Seven strictly correlated electrons in a harmonic wire

On a continuous line, ρ is the density of oscillator levels of unit length, occupied by 2 in n = 0, 1 in n = 1, 2 in n = 2, 1 in n = 3 and 1 in n = 4. Pairs at distance d repel with w = 1/d. V is the least mean repulsion of any plan, a joint distribution of the seven positions with density ρ.

Bounds on the repulsion are rounded outwards (lower ones down, upper ones up). Gaps come from the printed numbers.

Let N(x) be the mean number to the left of x. For falling, convex w, Seidl's plan is optimal (Colombo, De Pascale and Di Marino): draw t uniformly from (0, 1), and put the electrons where N(x) = t, t + 1, t + 2, t + 3, t + 4, t + 5 and t + 6. It keeps the count in every interval as steady as whole numbers allow. Here the electrons' territories meet at x = −1.77, −0.98, −0.27, 0.27, 0.98 and 1.77.

To bound its energy, cut t into K equal slices. Since w is convex, a pair's mean repulsion in a slice is at least w at its mean distance (Jensen), and at most the chord of w there, drawn across all distances that the positions' ranges allow (w at the least, if they are unbounded). For K = 5, with the chords from unrounded positions:
t | ranges of the positions | mean positions | repulsion ≥ | ≤
0 to 0.2 | −∞ to −2.61, −1.77 to −1.60, −0.98 to −0.83, −0.27 to −0.16, 0.27 to 0.39, 0.98 to 1.13, 1.77 to 1.94 | −2.90, −1.68, −0.91, −0.22, 0.33, 1.06, 1.85 | 15.09 | 16.06
0.2 to 0.4 | −2.61 to −2.33, −1.60 to −1.44, −0.83 to −0.68, −0.16 to −0.05, 0.39 to 0.53, 1.13 to 1.28, 1.94 to 2.12 | −2.46, −1.52, −0.75, −0.11, 0.46, 1.21, 2.03 | 15.50 | 15.93
0.4 to 0.6 | −2.33 to −2.12, −1.44 to −1.28, −0.68 to −0.53, −0.05 to 0.05, 0.53 to 0.68, 1.28 to 1.44, 2.12 to 2.33 | −2.223, −1.362, −0.603, 0.000, 0.603, 1.362, 2.223 | 15.58 | 16.01
0.6 to 0.8 | −2.12 to −1.94, −1.28 to −1.13, −0.53 to −0.39, 0.05 to 0.16, 0.68 to 0.83, 1.44 to 1.60, 2.33 to 2.61 | −2.03, −1.21, −0.46, 0.11, 0.75, 1.52, 2.46 | 15.50 | 15.93
0.8 to 1 | −1.94 to −1.77, −1.13 to −0.98, −0.39 to −0.27, 0.16 to 0.27, 0.83 to 0.98, 1.60 to 1.77, 2.61 to ∞ | −1.85, −1.06, −0.33, 0.22, 0.91, 1.68, 2.90 | 15.09 | 16.06

Averaging over the slices, with the last upper bound standing for V in gap/V:
K | V ≥ | V ≤ | gap/V | time
1 | 15.2 | no bound | – | 0.05 s
2 | 15.3 | 19.9 | 30% | 0.08 s
5 | 15.352 | 15.998 | 4.2% | 0.2 s
20 | 15.367 | 15.420 | 0.34% | 0.7 s
100 | 15.3689 | 15.3731 | 0.027% | 3 s
500 | 15.36916 | 15.36963 | 0.0031% | 18 s

The dual certificate is the Kantorovich potential u, whose slope at x is the leftward force from the other electrons when one is at x. With u(−∞) = 0, uncertified and from unrounded positions:
x | ρ | N(x) | the others | u′ | u
−3 | 0.21 | 0.055 | −1.7, −0.9, −0.2, 0.3, 1.0, 1.8 | 1.18 | 2.43
−2.5 | 0.69 | 0.268 | −1.5, −0.8, −0.1, 0.4, 1.2, 2.0 | 1.85 | 3.18
−2 | 1.1 | 0.732 | −1.2, −0.4, 0.1, 0.8, 1.5, 2.5 | 2.40 | 4.25
−1.5 | 1.3 | 1.324 | −2.4, −0.7, −0.1, 0.5, 1.2, 2.1 | 1.51 | 5.30
−1 | 1.3 | 1.977 | −1.8, −0.3, 0.3, 1.0, 1.7, 3.2 | 1.42 | 6.00
−0.5 | 1.4 | 2.643 | −2.1, −1.3, 0.1, 0.7, 1.5, 2.4 | 1.92 | 6.73
0 | 1.9 | 3.500 | −2.2, −1.4, −0.6, 0.6, 1.4, 2.2 | 0.00 | 7.45
0.5 | 1.4 | 4.357 | −2.4, −1.5, −0.7, −0.1, 1.3, 2.1 | −1.92 | 6.73
1 | 1.3 | 5.023 | −3.2, −1.7, −1.0, −0.3, 0.3, 1.8 | −1.42 | 6.00
1.5 | 1.3 | 5.676 | −2.1, −1.2, −0.5, 0.1, 0.7, 2.4 | −1.51 | 5.30
2 | 1.1 | 6.268 | −2.5, −1.5, −0.8, −0.1, 0.4, 1.2 | −2.40 | 4.25
2.5 | 0.69 | 6.732 | −2.0, −1.2, −0.4, 0.1, 0.8, 1.5 | −1.85 | 3.18
3 | 0.21 | 6.945 | −1.8, −1.0, −0.3, 0.2, 0.9, 1.7 | −1.18 | 2.43